The 5gδ level of an electron and the charges 3 and −2 at R = 5 bohr

An electron in ℝ³ has H = −½Δ − 3/r_A + 2/r_B in atomic units, with A and B fixed 5 apart. In ξ = (r_A+r_B)/5 and η = (r_B−r_A)/5, 5gδ has axial angular momentum m = 2, no node in ξ and 2 nodes in η. We enclose the 5gδ eigenvalue E.

Bounds are rounded outwards (lower ones down, upper ones up). Gaps and percentages come from the printed numbers, unless stated otherwise.

At R = 0 the level is the 5g state of charge 1, at −1/50. At large R, 5gδ becomes A's n = 5 parabolic state with n₁ = 0, n₂ = 2, at −9/50.

With E = −(2/25)p², 2r_Ar_B(H−E) splits into
X = −∂(ξ²−1)∂ + 4/(ξ²−1) + p²(ξ²−1) − 5ξ on ξ > 1 and Y = −∂(1−η²)∂ + 4/(1−η²) + p²(1−η²) − 25η on |η| < 1.
Let α be X's lowest eigenvalue, and β Y's third. Both grow with p, and they cancel at the p of 5gδ. So any p and λ with α ≥ λ ≥ −β prove E ≥ −(2/25)p², and the reverse inequalities prove the reverse.

For a lower bound take p = 0.51 and λ = −19.5, and put ν = 5/2p = 250/51 and x = 1.02(ξ−1). Expand in Laguerre functions, f = x e^(−x/2) Σ cₖLₖ⁽²⁾(x), whose squared norms go as the binomials C(k+2,2). X is the diagonal 2.04(k+3/2) − ν(ν−1) − 5, plus D†D with D = x d/dx + x/2 − 199/51, minus 2.04/(x+2.04). D†D is a sum of squares that link neighbouring k. The last term is −1 plus more squares, since f²x/(x+2.04) is the minimum of (f−d)² + xd²/2.04 over a second series d with coefficients dₖ. Dropping the squares that reach k ≥ 3 can only lower X + 19.5. It leaves a diagonal tail ≥ 3.55 and this form, exact in the proof and rounded here:
−2.567c₀² − 1.582c₁² + 9.076c₂² + (2.902c₀ + 3c₁)² + 3(1.902c₁ + 4c₂)² + (c₀ − d₀)² + 3(c₁ − d₁)² + 6(c₂ − d₂)² + 1.471(d₀ − d₁)² + 5.882(d₁ − d₂)².
Gaussian elimination, here and below on the exact form, gives the pivots 2.47 (d₀), 6.45 (c₀), 9.42 (d₁), 9.01 (c₁), 8.00 (d₂), 4.44 (c₂). Each negative one counts an eigenvalue under λ, and with no negative pivot, α ≥ −19.5.

On series Σ (2l+1)uₗPₗ⁽²⁾(η) of associated Legendre functions, Y − 19.5 has the form Σ C(l+2,4)[(2l+1)(l²+l−44.5)uₗ² + 25(l+3)(uₗ−uₗ₊₁)² + 0.2601(l+3)(l+4)(uₗ−uₗ₊₂)²/(2l+3)]. Dropping the squares that reach l ≥ 8 leaves a tail ≥ 27.5 and this symmetric 6×6 band matrix:
l | diagonal | to l+1 | to l+2 | pivot
2 | −66.39 | −125 | −1.115 | −66.4
3 | −256.4 | −750 | −6.069 | −21.1
4 | 88.48 | −2625 | −19.86 | 26645
5 | 4099 | −7000 | −50.42 | 3883
6 | 20495 | −15750 | – | 7869
7 | 37535 | – | – | 5645
With 2 negative pivots, β ≥ 19.5 and E ≥ −(2/25)(0.51)² ≥ −0.0209.

For an upper bound keep every square, but set the coefficients with k ≥ 3 or l ≥ 8 to zero, which can only raise α and β. At p = 0.495, λ = −20.5 and ν = 500/99, X + 20.5 gives
−2.987c₀² − 3.021c₁² + 5.837c₂² + (3.051c₀ + 3c₁)² + 3(2.051c₁ + 4c₂)² + 6(1.051c₂)² + (c₀ − d₀)² + 3(c₁ − d₁)² + 6(c₂ − d₂)² + 1.515(d₀ − d₁)² + 6.061(d₁ − d₂)² + 15.15d₂²,
which is about −6.1 at (d₀, c₀, d₁, c₁, d₂, c₂) = (3, 10, −2, −8, 0, 3), so α < −20.5. Y − 20.5 gives Σ C(l+2,4)[(2l+1)(l²+l−45.5)uₗ² + 25(l+3)(uₗ−uₗ₊₁)² + 0.245025(l+3)(l+4)(uₗ−uₗ₊₂)²/(2l+3)]:
l | diagonal | to l+1 | to l+2 | pivot
2 | −71.45 | −125 | −1.050 | −71.4
3 | −291.8 | −750 | −5.717 | −73.1
4 | −47.74 | −2625 | −18.71 | 7610
5 | 3711 | −7000 | −47.50 | 2846
6 | 19687 | −15750 | – | 2436
7 | 67342 | – | – | −36014
With 3 negative pivots, β < 20.5 and E < −0.0196.

Keeping N Laguerre and L Legendre terms, and tuning p, gives these bounds on E. The spreads are the distances between the two bounds on α, and on β, at the true p.
N | L | α spread | β spread | lower | upper | gap/(−E) | time
0 | 0 | – | – | −0.290 | none | – | 5 ms
2 | 4 | 3 | 6 | −0.0243 | −0.0153 | 45% | 6 ms
3 | 6 | 0.2 | 0.6 | −0.02048 | −0.01979 | 3.5% | 7 ms
4 | 8 | 2×10⁻⁷ | 0.0009 | −0.01995890 | −0.01995809 | 0.0041% | 6 ms
4 | 10 | 2×10⁻⁷ | 3×10⁻⁷ | −0.01995815189 | −0.01995815148 | 2.1×10⁻⁶% | 7 ms
The first row, with no squares, solves 6p + 2.5/p − 6.25/p² = 11. With long cuts but one whole group of squares omitted, the bound is −0.214 without 25(1−η) (972% too low), −0.0221 without D†D (11% too low), −0.02067 without the differences of the dₖ (3.6% too low) and −0.02012 without p²(1−η²) (0.81% too low).

Uncertified, the eigenfunctions of X and Y for 5gδ have ⟨ξ⟩ = 9.049, ⟨ξ²⟩ = 90.84, ⟨η⟩ = 0.077 and ⟨η²⟩ = 0.291. So ⟨1/r_A⟩ = (2/5)(9.049 + 0.077)/(90.84 − 0.291) = 0.0403, ⟨1/r_B⟩ = (2/5)(9.049 − 0.077)/(90.84 − 0.291) = 0.0396. Their unrounded values give ⟨−½Δ⟩ = 0.0217 and, by the virial theorem, dE/dR = −0.00035.

Stretching the pair in 5gδ, cuts that reach a gap of 0.01% before rounding give:
R | p | N | L | E
2.5 | 0.25 | 4 | 7 | [−0.019758, −0.019757]
5 | 0.50 | 4 | 8 | [−0.019959, −0.019958]
8 | 0.84 | 4 | 10 | [−0.022313, −0.022312]
12 | 1.5 | 3 | 11 | [−0.031191, −0.031189]
20 | 3.7 | 2 | 14 | [−0.068816, −0.068813]
40 | 10 | 2 | 18 | [−0.12452, −0.12450]